A ground-state bootstrap for a spin-½ chain with XX, XZ, ZX and Z terms

Each site n ∈ ℤ has a spin ½, with Pauli matrices Xₙ, Yₙ, Zₙ, and

H = Σₙ [−XₙXₙ₊₁ − XₙZₙ₊₁ − ZₙXₙ₊₁ − 0.5 Zₙ].

Without a trial state, bound ⟨XₙXₙ₊₁⟩ and the energy per site, e, in every translation-invariant ground state.

Bounds are rounded outwards (lower ones down, upper ones up). Widths and percentages come from the printed bounds.

A ground state is stationary and no local operator A can lower its energy, so ⟨[H, A]⟩ = 0 and ⟨A†[H, A]⟩ ≥ 0. Here

[H, Xₙ] = 2i(−0.5Yₙ − Xₙ₋₁Yₙ − YₙXₙ₊₁),
[H, Yₙ] = 2i(0.5Xₙ + Xₙ₋₁Xₙ − Xₙ₋₁Zₙ − Zₙ₋₁Zₙ + XₙXₙ₊₁ − ZₙXₙ₊₁ − ZₙZₙ₊₁),
[H, Zₙ] = 2i(Xₙ₋₁Yₙ + Zₙ₋₁Yₙ + YₙXₙ₊₁ + YₙZₙ₊₁).

A semidefinite program over locally translation-invariant density matrices on three spins gives only ⟨XₙXₙ₊₁⟩ ≥ −1. Each line adds one equation, or the real part of one inequality, rescaled and with its strings translated to the origin. It was picked for its gain and brevity, from up to 12 violated ones tried at that step. Its value at the previous optimum and the program's new bound follow.
- A = X₂ − 2Z₂ + 2iX₁Y₂: ⟨2X₁ − 9Z₁ − 40X₁X₂ − 38X₁Z₂ − 22Z₁X₂ − 8Z₁Z₂ + 24X₁X₃ + 16X₁Z₃⟩ ≤ −24 (was 64.00), and now ⟨XₙXₙ₊₁⟩ ≥ −0.277.
- A = Y₁: ⟨X₁ + 4X₁X₂ − 2X₁Z₂ − 2Z₁X₂ − 4Z₁Z₂⟩ = 0 (was −2.60), and now ⟨XₙXₙ₊₁⟩ ≥ −0.216.
- A = X₁X₂ − Y₁Y₂ + Z₁Z₂: ⟨Z₁ + X₁X₂ + X₁Z₂ + Z₁X₂ + X₁X₃ + X₁Z₃ + Z₁X₃⟩ ≥ 0 (was −1.01), and now ⟨XₙXₙ₊₁⟩ ≥ −0.165.
- A = X₁ + Z₂ + iY₁X₂: ⟨2X₁ − 3Z₁ − 8X₁X₂ − 2X₁Z₂ − 4Y₁Y₂ − 10Z₁X₂ − 4Z₁Z₂ + 4X₁X₃⟩ ≤ −4 (was −1.43), and now ⟨XₙXₙ₊₁⟩ ≥ −0.111.

Starting afresh from ⟨XₙXₙ₊₁⟩ ≤ 1:
- A = 2X₂ + iX₁Y₂: ⟨2X₁ − 3Z₁ − 2X₁X₂ − 7X₁Z₂ − 5Z₁X₂ + 4X₁X₃⟩ ≤ −4 (was 2.00), and now ⟨XₙXₙ₊₁⟩ ≤ 0.810.
- A = Y₁: ⟨X₁ + 4X₁X₂ − 2X₁Z₂ − 2Z₁X₂ − 4Z₁Z₂⟩ = 0 (was 0.87), and now ⟨XₙXₙ₊₁⟩ ≤ 0.786.
- A = Z₁Y₂: ⟨2Z₁ − Z₁X₂ − 2X₁Y₂Y₃ − 2Z₁X₂X₃ − 2Z₁Y₂Y₃ + 2Z₁Z₂X₃ + 2Z₁Z₂Z₃⟩ = 0 (was −0.88), and now ⟨XₙXₙ₊₁⟩ ≤ 0.769.
- A = Y₁X₂: ⟨2X₁ − 2Z₁ + X₁X₂ − Y₁Y₂ + 2X₁X₂X₃ − 2X₁Z₂X₃ − 2Y₁Y₂X₃ − 2Z₁Z₂X₃⟩ = 0 (was −0.29), and now ⟨XₙXₙ₊₁⟩ ≤ 0.764.

Starting afresh from e ≤ 1.836:
- A = 2Y₂ − iX₁X₂ + iZ₁Z₂: ⟨2X₁ − 3Z₁ − 10X₁X₂ − 14X₁Z₂ + 8Y₁Y₂ − 14Z₁X₂ + 4X₁X₃ + 4Z₁X₃ + 4Z₁Z₃⟩ ≤ −8 (was 30.77), and now e ≤ 0.131.
- A = X₁Y₂ − Y₁Z₂ − Z₁Y₂: ⟨3X₁ + 4Z₁ + 12X₁X₂ + 16X₁Z₂ + 4Y₁Y₂ + 8Z₁X₂ + 12X₁X₃ + 4X₁Z₃ + 8Z₁X₃ + 4Z₁Z₃⟩ ≥ 0 (was −11.85), and now e ≤ −0.014.
- A = 2X₁ + Z₂ + iY₁X₂: ⟨2X₁ − 3Z₁ − 4X₁X₂ − 4X₁Z₂ − 4Y₁Y₂ − 8Z₁X₂ − 2Z₁Z₂ + 4X₁X₃⟩ ≤ −4 (was 4.32), and now e ≤ −0.275.

The state may be averaged over complex conjugation and over the Pauli strings that commute with H, which settles many equations. With the remaining ones that fit the window (for single strings A within it), and the inequalities of all A on k adjacent spins, the bounds are as follows. Widths are those of e, relative to the estimate |e| ≈ 1.94828 from the trial state below.

spins | k | equations | ⟨XₙXₙ₊₁⟩ | e | width / |e| | time
3 | 2 | 5 | 0.008 to 0.721 | −1.956 to −0.812 | 59% | 0.08 s
4 | 3 | 22 | 0.351 to 0.706 | −1.952 to −1.291 | 34% | 0.8 s
5 | 3 | 92 | 0.509 to 0.703 | −1.949 to −1.377 | 29% | 2 s
6 | 3 | 376 | 0.562 to 0.702 | −1.949 to −1.414 | 27% | 39 s

A matrix-product state of bond dimension 8 has ⟨XₙXₙ₊₁⟩ = 0.5786 and proves e ≤ −1.94828. On five spins:

conditions | ⟨XₙXₙ₊₁⟩
equations only | −0.659 to 0.712
equations, k = 1 | −0.163 to 0.712
equations, k = 2 | 0.215 to 0.709
equations, k = 3 | 0.509 to 0.703
e ≤ −1.94828 only | 0.571 to 0.586
equations, k = 3, e ≤ −1.94828 | 0.57827 to 0.57876

The interval from commutators, of width 0.194, is 13 times wider than the one from the trial energy, of width 0.015. Without a trial state, the best bounds are 0.562 ≤ ⟨XₙXₙ₊₁⟩ ≤ 0.702 and −1.949 ≤ e ≤ −1.414. They come from the first table's row for six spins. The programs' certificates are not printed.